A conformal image of the disc, of degree 9

The region is the image of |z| < 1 under f = z + z²/20 − 2z³/15 − z⁵/50 − z⁷/70 + z⁸/40 − z⁹/90. Bound the lowest eigenvalue λ of the continuum −∇² with a hard wall.

Bounds are rounded outwards (lower ones down, upper ones up). Gaps and percentages come from the printed bounds.

Here f′ = 1 + z/10 − 2z²/5 − z⁴/10 − z⁶/10 + z⁷/5 − z⁸/10, and 1/10 + 2/5 + 1/10 + 1/10 + 1/5 + 1/10 ≤ 1, so Re f′ > 0 and f is one-to-one, though the wall has a cusp wherever f′ vanishes on the rim. Pulled back to the disc, with z = r exp(iθ), the problem is −∇²ψ = λ|f′|²ψ. The area is π(1 + 1/200 + 4/75 + 1/500 + 1/700 + 1/200 + 1/900) ≤ 1.06788π, so with j = 2.4048255…, Faber–Krahn gives λ ≥ j²/1.06788 ≥ 5.415. The trial state 1 − r² gives λ ≤ 1/(1/6 + 1/2400 + 1/375 + 1/21000 + 1/50400 + 1/18000 + 1/99000) ≤ 5.887. The torsion function solves −∇²w₁ = |f′|² term by term:

source | term of w₁ | ∫source×w₁/π
1 | (1 − r²)/4 | 0.129045
r²/100 | (1 − r⁴)/1600 | 0.000433
4r⁴/25 | (1 − r⁶)/225 | 0.003478
r⁸/100 | (1 − r¹⁰)/10000 | 0.000087
r¹²/100 | (1 − r¹⁴)/19600 | 0.000047
r¹⁴/25 | (1 − r¹⁶)/6400 | 0.000146
r¹⁶/100 | (1 − r¹⁸)/32400 | 0.000029
r/5 × cos θ | (r − r³)/40 × cos θ | 0.000321
−2r³/25 × cos θ | −(r − r⁵)/300 × cos θ | −0.000063
−r¹³/25 × cos θ | −(r − r¹⁵)/5600 × cos θ | −0.000005
−r¹⁵/25 × cos θ | −(r − r¹⁷)/7200 × cos θ | −0.000004
−4r²/5 × cos 2θ | −(r² − r⁴)/15 × cos 2θ | 0.002114
2r⁶/25 × cos 2θ | (r² − r⁸)/750 × cos 2θ | −0.000084
r¹⁰/50 × cos 2θ | (r² − r¹²)/7000 × cos 2θ | −0.000011
r¹⁴/50 × cos 2θ | (r² − r¹⁶)/12600 × cos 2θ | −0.000007
−r⁵/50 × cos 3θ | −(r³ − r⁷)/2000 × cos 3θ | 0.000001
−r¹¹/25 × cos 3θ | −(r³ − r¹³)/4000 × cos 3θ | 5×10⁻⁷
−r⁴/5 × cos 4θ | −(r⁴ − r⁶)/100 × cos 4θ | 0.000025
2r⁸/25 × cos 4θ | (r⁴ − r¹⁰)/1050 × cos 4θ | −0.000005
r¹²/50 × cos 4θ | (r⁴ − r¹⁴)/9000 × cos 4θ | −0.000001
−r⁷/50 × cos 5θ | −(r⁵ − r⁹)/2800 × cos 5θ | 0.000001
−4r⁹/25 × cos 5θ | −(r⁵ − r¹¹)/600 × cos 5θ | 0.000005
−r⁶/5 × cos 6θ | −(r⁶ − r⁸)/140 × cos 6θ | 0.000008
r⁸/25 × cos 6θ | (r⁶ − r¹⁰)/1600 × cos 6θ | −0.000001
2r¹⁰/25 × cos 6θ | (r⁶ − r¹²)/1350 × cos 6θ | −0.000002
2r⁷/5 × cos 7θ | (r⁷ − r⁹)/80 × cos 7θ | 0.000033
−r⁹/50 × cos 7θ | −(r⁷ − r¹¹)/3600 × cos 7θ | −0.000001
−r⁸/5 × cos 8θ | −(r⁸ − r¹⁰)/180 × cos 8θ | 0.000006

The last column adds up to m₁ ≤ 0.13560. The disc with the same torsional rigidity πm₁ has a lower level (Kohler-Jobin), so λ ≥ j²/√(8m₁) ≥ 5.5525. Iterate −∇²wₙ₊₁ = |f′|²wₙ exactly, with mₙ = ∫|f′|²wₙ/π and m₀ = area/π. Then wₙ has the energy m₂ₙ₋₁/m₂ₙ, an upper bound, and the variance m₂ₙ₋₂/m₂ₙ − (m₂ₙ₋₁/m₂ₙ)². From below, Payne–Rayner's (∫ψ)² ≥ (4π/λ)∫ψ² gives λ²ⁿ⁺¹ ≥ 4/m₂ₙ, and Temple can use λ₂ ≥ 10.8, twice Faber–Krahn's bound (Krahn–Szegő).

n | m₂ₙ₋₁ | m₂ₙ | variance | Payne–Rayner | Temple | upper | Temple's gap/upper | time so far
1 | 0.1355956 | 0.02308446 | 11.757 | 5.5750 | 3.487 | 5.874 | 41% | 8 ms
2 | 0.004059011 | 0.0007176390 | 0.18 | 5.6134 | 5.621 | 5.6561 | 0.62% | 60 ms
3 | 0.0001270156 | 2.248562×10⁻⁵ | 0.0071 | 5.6237 | 5.6473 | 5.64875 | 0.026% | 0.2 s

The best mixtures of the first two, three and four iterates put λ in [5.633, 5.650], [5.648312, 5.648405] and [5.648394, 5.648396]. Against the last upper bound, Faber–Krahn is 4.1% too low, and Kohler-Jobin 1.7%.